Testing eleven moments of five fermion modes

The c are fermion operators, and n = c†c. Does any state have these means?
  (a) ⟨n₁⟩ = 0.7, ⟨n₂⟩ = 0.55, ⟨n₅⟩ = 0.7, ⟨n₁n₂⟩ = 0.25, ⟨n₁n₃⟩ = 0.65, ⟨n₂n₅⟩ = 0.25, ⟨n₄n₅⟩ = 0.2, ⟨n₅c†₂c₄⟩ = 0, ⟨c†₁c†₂c₅c₃⟩ = 0, ⟨c†₁c†₄c₅c₃⟩ = −0.05, ⟨c†₁c†₅c₄c₂⟩ = −0.15
  (b) ⟨n₁⟩ = 0.74, ⟨n₂⟩ = 0.36, ⟨n₅⟩ = 0.58, ⟨n₁n₂⟩ = 0.26, ⟨n₁n₃⟩ = 0.26, ⟨n₂n₅⟩ = 0.16, ⟨n₄n₅⟩ = 0.3, ⟨n₅c†₂c₄⟩ = −0.3, ⟨c†₁c†₂c₅c₃⟩ = −0.24, ⟨c†₁c†₄c₅c₃⟩ = −0.04, ⟨c†₁c†₅c₄c₂⟩ = 0.1
  (c) ⟨n₁⟩ = 1, ⟨n₂⟩ = 0.45, ⟨n₅⟩ = 0.7, ⟨n₁n₂⟩ = 0.05, ⟨n₁n₃⟩ = 0.8, ⟨n₂n₅⟩ = 0.15, ⟨n₄n₅⟩ = 0.3, ⟨n₅c†₂c₄⟩ = −0.05, ⟨c†₁c†₂c₅c₃⟩ = 0.3, ⟨c†₁c†₄c₅c₃⟩ = −0.1, ⟨c†₁c†₅c₄c₂⟩ = −0.3
  (d) ⟨n₁⟩ = 0.48, ⟨n₂⟩ = 0.32, ⟨n₅⟩ = 0.52, ⟨n₁n₂⟩ = 0.1, ⟨n₁n₃⟩ = 0.42, ⟨n₂n₅⟩ = 0.1, ⟨n₄n₅⟩ = 0.16, ⟨n₅c†₂c₄⟩ = −0.28, ⟨c†₁c†₂c₅c₃⟩ = 0, ⟨c†₁c†₄c₅c₃⟩ = −0.14, ⟨c†₁c†₅c₄c₂⟩ = 0.16

(a) For A = x₁·c†₁c₂ + x₂·c†₂c₅ + x₃·c†₃c₁ + x₄·c†₄c₅ with real x, every state has ⟨A†A⟩ = xᵀMx ≥ 0 (the G condition). Here Mᵢⱼ is the real part of ⟨Oᵢ†Oⱼ⟩, for the operators O in A. The given means are real, so the adjoint of each operator has the same mean:
  M₁₁ = ⟨n₂⟩ − ⟨n₁n₂⟩; M₁₂ = 0; M₁₃ = 0; M₁₄ = ⟨c†₁c†₅c₄c₂⟩
  M₂₂ = ⟨n₅⟩ − ⟨n₂n₅⟩; M₂₃ = ⟨c†₁c†₂c₅c₃⟩; M₂₄ = −⟨n₅c†₂c₄⟩
  M₃₃ = ⟨n₁⟩ − ⟨n₁n₃⟩; M₃₄ = ⟨c†₁c†₄c₅c₃⟩
  M₄₄ = ⟨n₅⟩ − ⟨n₄n₅⟩
With the given numbers, M = [[0.3, 0, 0, −0.15], [0, 0.45, 0, 0], [0, 0, 0.05, −0.05], [−0.15, 0, −0.05, 0.5]]. No principal 2 × 2 minor is negative. Completing squares,
  20xᵀMx = 9x₂² + (x₃ − x₄)² + (3/2)(2x₁ − x₄)² + (15/2)x₄².

No square has a negative coefficient, which proves nothing by itself. But the means are those of −2|11100⟩ + |11010⟩ + 3|10101⟩ − |01110⟩ + |01101⟩ − 2|01011⟩ (created in the order of the modes), of squared norm 20.

(b) With the given numbers, M = [[0.1, 0, 0, 0.1], [0, 0.42, −0.24, 0.3], [0, −0.24, 0.48, −0.04], [0.1, 0.3, −0.04, 0.28]]. Completing squares,
  50xᵀMx = 5(x₁ + x₄)² + (3/7)(7x₂ − 4x₃ + 5x₄)² + (1/210)(60x₃ + 23x₄)² − (127/30)x₄².

The squared forms are independent, so a negative coefficient makes xᵀMx negative for some x, and no state has these means. For example, A = 2c†₁c₂ + 2c†₂c₅ + c†₃c₁ − 2c†₄c₅ demands ⟨n₁⟩ + 4⟨n₂⟩ + 8⟨n₅⟩ − 4⟨n₁n₂⟩ − ⟨n₁n₃⟩ − 4⟨n₂n₅⟩ − 4⟨n₄n₅⟩ + 8⟨n₅c†₂c₄⟩ + 4⟨c†₁c†₂c₅c₃⟩ − 4⟨c†₁c†₄c₅c₃⟩ − 8⟨c†₁c†₅c₄c₂⟩ ≥ 0, but 0.74 + 4·0.36 + 8·0.58 − 4·0.26 − 0.26 − 4·0.16 − 4·0.3 + 8·(−0.3) + 4·(−0.24) − 4·(−0.04) − 8·0.1 = −0.32.

(c) With the given numbers, M = [[0.4, 0, 0, −0.3], [0, 0.55, 0.3, 0.05], [0, 0.3, 0.2, −0.1], [−0.3, 0.05, −0.1, 0.4]]. Completing squares,
  20xᵀMx = (1/2)(4x₁ − 3x₄)² + (3x₂ + 2x₃ − x₄)² + 2(x₂ + 2x₄)² − (11/2)x₄².

No state has these means: A = c†₁c₂ − c†₂c₅ + 2c†₃c₁ + c†₄c₅ demands 4⟨n₁⟩ + ⟨n₂⟩ + 2⟨n₅⟩ − ⟨n₁n₂⟩ − 4⟨n₁n₃⟩ − ⟨n₂n₅⟩ − ⟨n₄n₅⟩ + 2⟨n₅c†₂c₄⟩ − 4⟨c†₁c†₂c₅c₃⟩ + 4⟨c†₁c†₄c₅c₃⟩ + 2⟨c†₁c†₅c₄c₂⟩ ≥ 0, but 4 + 0.45 + 2·0.7 − 0.05 − 4·0.8 − 0.15 − 0.3 + 2·(−0.05) − 4·0.3 + 4·(−0.1) + 2·(−0.3) = −0.15.

(d) With the given numbers, M = [[0.22, 0, 0, 0.16], [0, 0.42, 0, 0.28], [0, 0, 0.06, −0.14], [0.16, 0.28, −0.14, 0.36]]. Completing squares,
  50xᵀMx = (7/3)(3x₂ + 2x₄)² + (1/3)(3x₃ − 7x₄)² + (1/11)(11x₁ + 8x₄)² − (445/33)x₄².

No state has these means: A = c†₁c₂ + c†₂c₅ − 2c†₃c₁ − c†₄c₅ demands 4⟨n₁⟩ + ⟨n₂⟩ + 2⟨n₅⟩ − ⟨n₁n₂⟩ − 4⟨n₁n₃⟩ − ⟨n₂n₅⟩ − ⟨n₄n₅⟩ + 2⟨n₅c†₂c₄⟩ − 4⟨c†₁c†₂c₅c₃⟩ + 4⟨c†₁c†₄c₅c₃⟩ − 2⟨c†₁c†₅c₄c₂⟩ ≥ 0, but 4·0.48 + 0.32 + 2·0.52 − 0.1 − 4·0.42 − 0.1 − 0.16 + 2·(−0.28) + 4·(−0.14) − 2·0.16 = −0.2.